Barta bounds for the 2pσ level of KF²⁷⁺ at R = 0.6

An electron in ℝ³ has H = −½Δ − 19/r_A − 9/r_B in atomic units, with A and B fixed 0.6 apart. With ξ = (r_A+r_B)/0.6 and η = (r_B−r_A)/0.6, 2pσ is f(ξ)g(η), where f has no node and g has one node. We enclose its energy E without any integral.

Bounds are rounded outwards (lower ones down, upper ones up). Gaps come from the printed bounds.

For E = −(50/9)p², 2r_Ar_B(H−E) acts on fg as the sum of
X = −(ξ²−1)∂² − 2ξ∂ + p²(ξ²−1) − 16.8ξ and Y = −(1−η²)∂² + 2η∂ + p²(1−η²) − 6η.
X's lowest eigenvalue α and Y's second β grow with p and cancel at 2pσ, so α + β ≥ 0 at some p proves E ≥ −(50/9)p². Barta's inequality, applied between the nodes, keeps them within the ranges of Xf/f and Yg/g for trial functions with the right numbers of nodes. These ratios have poles unless Xf and Yg vanish at the nodes.

From below, take p = 3.7, t = (ξ−1)/(ξ+1) in [0,1), and f = (ξ+1)^(1.28) e^(−3.7ξ)h(t). Then Xf/f has the term (7.4×2.28 − 16.8)ξ ≥ 0.072, and the rest is −10.752 − 1.638t − [t(1−t)²h″ + (1 − 14.24t − 1.56t²)h′]/h. Put h = exp(∫v dt) with v = 0.11. That makes the rest
−10.862 − 0.084t + 0.196t² − 0.012t³,
whose turning and end values are −10.862 at t = 0, −10.871 at 0.22 and −10.762 at 1. Adding the ξ term's 0.072, α ≥ −10.80.
Put g = (η−0.83)exp(∫v dη) with v = ℓ + (η−0.83)(2.38 − 1.13η − 1.02η²), where ℓ ≈ 2.668 has the least degree that makes Yg vanish at 0.83. Then Yg/g = 13.69 − 6η − 13.69η² − (1−η²)(3.798 + 4.029η + 7.556η² − 3.293η³ − 6.688η⁴ + 0.578η⁵ + 1.040η⁶) + 2η(0.693 + 3.318η − 0.283η² − 1.02η³) − (−1.669 − 7.596η − 6.8η² + 2.26η³ + 2.04η⁴), the last bracket coming from differentiating the factor (η−0.83). That is
11.561 − 1.048η − 4.013η² + 4.495η³ + 10.164η⁴ − 3.872η⁵ − 7.729η⁶ + 0.578η⁷ + 1.040η⁸,
whose turning and end values are 10.870 at η = −1, 11.000 at −0.87, 10.979 at −0.73, 11.624 at −0.12, 10.971 at 0.44, 11.676 at 0.86 and 11.179 at 1. So β ≥ 10.87, α + β ≥ 0.07, and E ≥ −(50/9)(3.7)² ≥ −76.1. Here and below, coefficients are shown rounded, but each step and value uses the exact ones.

From above, take p = 3.62, and f = (ξ+1)^(1.32) e^(−3.62ξ)h(t). Then Xf/f has the term (7.24×2.32 − 16.8)ξ ≤ −0.0032, and the rest is −10.8768 − 1.7424t − [t(1−t)²h″ + (1 − 13.84t − 1.64t²)h′]/h. Put h = exp(∫v dt) with v = 0.11. That makes the rest
−10.9868 − 0.2321t + 0.2046t² − 0.0121t³,
whose turning and end values are −10.9868 at t = 0, −11.0550 at 0.60 and −11.0264 at 1. Adding the ξ term's −0.0032, α ≤ −10.990.
Put g = (η−0.82)exp(∫v dη) with v = ℓ + (η−0.82)(2.84 − 0.43η²), where ℓ ≈ 2.5031 has the least degree that makes Yg vanish at 0.82. Then Yg/g = 13.1044 − 6η − 13.1044η² − (1−η²)(2.8704 + 1.6950η + 6.8985η² + 1.8529η³ − 2.3181η⁴ − 0.3032η⁵ + 0.1849η⁶) + 2η(0.1743 + 2.84η + 0.3526η² − 0.43η³) − (−0.4250 − 5.0061η − 6.54η² + 0.86η⁴)
= 10.6590 − 2.3403η − 4.9125η² + 0.5472η³ + 7.4966η⁴ + 2.1561η⁵ − 2.5030η⁶ − 0.3032η⁷ + 0.1849η⁸,
whose turning and end values are 10.8652 at η = −1, 10.9274 at −0.89, 10.8738 at −0.63, 10.9585 at −0.29, 8.6016 at 0.64 and 10.9848 at 1. So β ≤ 10.985, α + β ≤ −0.005, and E ≤ −(50/9)(3.62)² ≤ −72.8.

At p = 3.7, α's floor −10.80 becomes −12.32 without the coefficient 0.11. At p = 3.7, β's floor 10.87 becomes 7.17 with the node 0.83 at 0.78, 8.62 with the node 0.83 at 0.88, 2.15 without the coefficient 2.38, 6.73 without the coefficient −1.13 and 8.73 without the coefficient −1.02. Without (ξ+1)^(1.28), Xf/f would fall like −9.4ξ and give no bound.

Tuning p, the nodes and the polynomials in the two exponents, of the listed degrees in t and η, gives these bounds on E. It starts from a fit to the finite-difference results below. The slack is how far the floors lie under α and β at the true p.
degrees | lower | upper | gap/(−E) | slack under α, β | time
0, 1 | −236 | −61 | 236% | 2, 7 | 40 ms
0, 2 | −87.5 | −70.4 | 23% | 2, 0.7 | 0.1 s
1, 3 | −78.3 | −73.0 | 7.2% | 0.0008, 0.6 | 90 ms
1, 4 | −74.9 | −73.2 | 2.3% | 0.0008, 0.1 | 0.1 s
2, 5 | −74.8 | −73.6 | 1.6% | 8×10⁻⁵, 0.1 | 0.2 s
3, 7 | −74.23 | −73.94 | 0.39% | <10⁻⁶, 0.02 | 0.2 s
4, 9 | −74.104 | −74.037 | 0.090% | <10⁻⁶, 0.005 | 0.2 s

Finite differences, uncertified, give E ≈ −74.0668 and α = −β ≈ −10.92, with g vanishing at η ≈ 0.825.